Closed-form bounds for a C₂₀H₁₆ hydrocarbon with three hexagons in the Hubbard model

The molecule is C₂₀H₁₆, with the SMILES C=CC(=Cc1ccccc1)c1ccc2ccccc2c1. Its 20 carbons, numbered in that order, have one π orbital each, and the 22 bonds are 1–2–…–10, 11–12–…–20, 3–11, 5–10, 11–20 and 14–19. The Hamiltonian is H = −t Σ hᵢⱼ + U Σ nᵢ↑nᵢ↓, where hᵢⱼ = Σσ (c†ᵢσ cⱼσ + h.c.) hops along a bond. Here t = 1 and U = 2, so energies are in units of t.

We bracket E₀, the lowest energy of this finite lattice model with 20 π electrons, from the bond graph and its spectrum. Working figures are rounded, while bounds come from interval arithmetic.

Bounds are rounded outwards (lower ones down, upper ones up), and working figures to the nearest. Gaps and percentages come from the printed bounds, and a percentage after “at least” is rounded down.

The graph is bipartite, with the 10 atoms 1, 3, 5, 7, 9, 12, 14, 16, 18 and 20 on one sublattice and 10 on the other, so by Lieb's theorem the ground state has spin 0. Its adjacency matrix A has no zero eigenvalues, and the eigenvalues are ±x, where y = x² solves y¹⁰ − 22y⁹ + 202y⁸ − … + 36 = 0. So x = 2.38189, 2.17150, 1.91730, 1.49321, 1.29725, 1.19608, 1 (twice), 0.65984 and 0.39577. Dropping the repulsion gives E₀ ≥ −2Σx ≥ −27.026.

Langer and Mattis's bound splits H − 10 by spin, into two copies of Tσ + 0.5Σsᵢ(nᵢσ − ½), where Tσ is one spin's hopping and sᵢ = 2nᵢ,−σ − 1 = ±1 is conserved. With s the diagonal matrix of those signs, each is at least −½tr√(A² + 0.25 − 0.5(As + sA)). Changing sign on one sublattice reverses only the last term, so by concavity it can be dropped:
E₀ ≥ 10 − tr√(A² + 0.25) ≈ 10 − 2(2.4338 + 2.2283 + 1.9814 + 1.5747 + 1.3903 + 1.2964 + 2×1.1180 + 0.8279 + 0.6377) = −19.2130, and the certified bound is E₀ ≥ −19.214.

Counting closed walks avoids the eigenvalues. From tr A² = 44, Jensen's inequality gives E₀ ≥ 10 − 20√(11/5 + 0.25) ≥ −21.305. The graph has 22 bonds, 29 two-bond paths, 38 three-bond paths, five three-armed stars and three 6-cycles, so tr A⁴ = 2×22 + 4×29 = 160 and tr A⁶ = 2×22 + 12×29 + 6×38 + 12×5 + 12×3 = 716. The Gauss rule with these moments of y = x² has nodes at the roots of 79y² − 455y + 369, 0.9766 and 4.7829, with weights 13.5717 and 6.4283. It can only overestimate √(y + 0.25), whose fourth derivative is negative, so E₀ ≥ −19.453, which recovers 89% of the 2.091 that Jensen lost.

From above, the free determinant has double occupancy 1/4 on each atom, so E₀ ≤ 10 − 2Σx ≤ −17.025. A self-consistent unrestricted determinant reaches −17.039, with |n↑ − n↓| = 0.42 (1), 0.33 (4), 0.27 (2), 0.22 (3), 0.16 (20), 0.14 (6, 10), 0.13 (8), 0.10 (5, 7, 9, 12, 13), 0.09 (11, 18), 0.08 (15), 0.07 (16, 17) and 0.06 (14, 19) on the atoms in brackets.

The free determinant Φ can also be mixed with Σ(nᵢ↑ − ½)(nᵢ↓ − ½)Φ. Φ's bond orders pᵢⱼ = (sign A)ᵢⱼ are 0.891 (1–2), 0.436 (2–3), 0.736 (3–4), 0.394 (3–11), 0.455 (4–5), 0.593 (5–6), 0.684 (6–7), 0.655 (7–8), 0.552 (11–12), 0.663 (11–20), 0.740 (12–13), 0.546 (13–14), 0.561 (14–15), 0.513 (14–19), 0.720 (15–16), 0.604 (16–17), 0.724 (17–18), 0.551 (18–19) and 0.567 (19–20) up to symmetry. Before rounding, they have Σp⁴ = 3.8923 over all pairs and Σp³ = 5.6211 over bonds. By Wick's theorem the new state has norm² v = (20 + 2×3.8923)/16 = 1.7365, and lies (27.0257 + 2×5.6211)/(4v) = 5.5093 above Φ. This two-state mixture has about −17.0257 + 2.75465 − √(2.75465² + 4v), and gives E₀ ≤ −18.083.

With the two-state mixture, −19.214 ≤ E₀ ≤ −18.083, a gap of 6.3% of that state's binding energy from separate atoms. A matrix-product state of bond dimension 200 reaches −18.412, so at least 29% of that gap is on the upper side. Redoing the closed-form constructions at other U gives:

U | E₀ ≥ | ≤ free determinant | ≤ two-state mixture | gap to the best of these
0.25 | −25.814 | −25.775 | −25.795 | 0.074%
0.5 | −24.677 | −24.525 | −24.603 | 0.30%
1 | −22.614 | −22.025 | −22.324 | 1.3%
3 | −16.563 | −12.025 | −14.089 | 18%
4 | −14.465 | −7.025 | −10.218 | 42%